A strict-correlation bound on the ground state of two electrons hopping on 5 sites of a triangular lattice

A finite lattice model has two spin-polarized electrons, at most one per site. Along two unit vectors at 60°, the sites are A (2,0), B (0,1), C (1,1), D (0,2), E (1,2):

     A
  B C
   D E

The Coulomb pair energy 60/r is rounded to w = 60, 35, 30 at squared distances r² = 1, 3, 4. An attraction −w to each of A and C (−90 on the site itself) gives the rounded site energies v = A −150, B −95, C −150, D −90, E −95. With n_i counting the particles on site i, the Hamiltonian is Ĥ = T + Σ v_i n_i + W, where W is the total repulsion and T hops with amplitude −t = −3 along the bonds AC, BC, BD, CD, CE, DE. E₀ is its lowest eigenvalue.

Bounds are rounded outwards (lower ones down, upper ones up). Gaps come from the printed numbers.

The pair energies are
   B  C  D  E
A 35 60 30 35
B    60 60 35
C       60 60
D          60

Upper bounds. Without hopping, the best configuration (list of occupied sites) is AC, with repulsion 60 and site energy −300, so E₀ ≤ −240. A trial vector from diagonalizing 10 states gives E₀ ≤ −241.0080941, with ⟨n⟩ = A 1.00, B 0.01, C 0.96, D 0.01, E 0.01 (rounding makes them total 1.99). Gaps are relative to the 1.0080941 that hopping gains.

Lower bounds. For any potential u, Ĥ = (T + Σ (v_i + u_i) n_i) + (W − Σ u_i n_i). The first part describes free fermions, and is at least the sum of its lowest filled levels, which are rounded down here. The second is classical, and is at least its minimum over the 10 configurations.
1. Take u = 0. The filled levels sum to −153.2511876 − 147.2583174 = −300.5095050. The classical minimum is 30, at AD. So E₀ ≥ −270.5095050 (gap 2926%).
2. Take u = −v, which leaves bare hopping. The filled levels sum to −8.0566318 − 1.0047120 = −9.0613438. The classical minimum is 60 − 300 = −240, at AC. So E₀ ≥ −249.0613438 (gap 799%).
3. Take the mean field of the trial occupations, Σ_{j≠i} w_ij ⟨n_j⟩, rounded and shifted: u = (0, 35, 3, 30, 35). The filled levels sum to −151.9418499 − 145.3826762 = −297.3245261. The classical minimum is 35 − 70 = −35, at BE. So E₀ ≥ −332.3245261 (gap 9058%).
4. Maximize over u, which is Kohn–Sham theory with the strictly correlated functional, and round: u = (5, 5, 30, 0, 5). The filled levels sum to −145.3623721 − 120.6459394 = −266.0083115. The classical minimum is 35 − 10 = 25, at AB (tied with AC, AD, AE, BC, BE and CE). So E₀ ≥ −241.0083115 (gap 0.022%).

Before u is rounded, mixtures of the free ground states and of the classical minima share one density, A 1.00, B 0.01, C 0.96, D 0.01, E 0.01 (uncertified; rounding makes them total 1.99). The determinant of the filled levels is itself a trial state, with energy at most −241.0. The gap of 0.0002174 has two sources: the trial vector lies 0.0000181 above step 4's sum of levels and 0.0001993 above its classical minimum. Four of the vector's likeliest configurations are
configuration | repulsion W | Σu | W − Σu above its minimum | probability
AC | 60 | 35 | 0 | 0.9636
AD | 30 | 5 | 0 | 0.0135
AB | 35 | 10 | 0 | 0.0114
AE | 35 | 10 | 0 | 0.0114

Changing the hopping, with u optimized anew and each gap relative to that hopping's gain:
t | E₀ ≥, with u = 0 | E₀ ≥, best u | E₀ ≤ | gap
1 | −270.1 | −240.10436674 | −240.10436264 | 0.0039%
3 | −270.6 | −241.0083115 | −241.0080941 | 0.022%
10 | −276.4 | −251.5750 | −251.5516 | 0.20%
30 | −321.0 | −304.894 | −304.688 | 0.32%
100 | −527.0 | −513.151 | −512.673 | 0.18%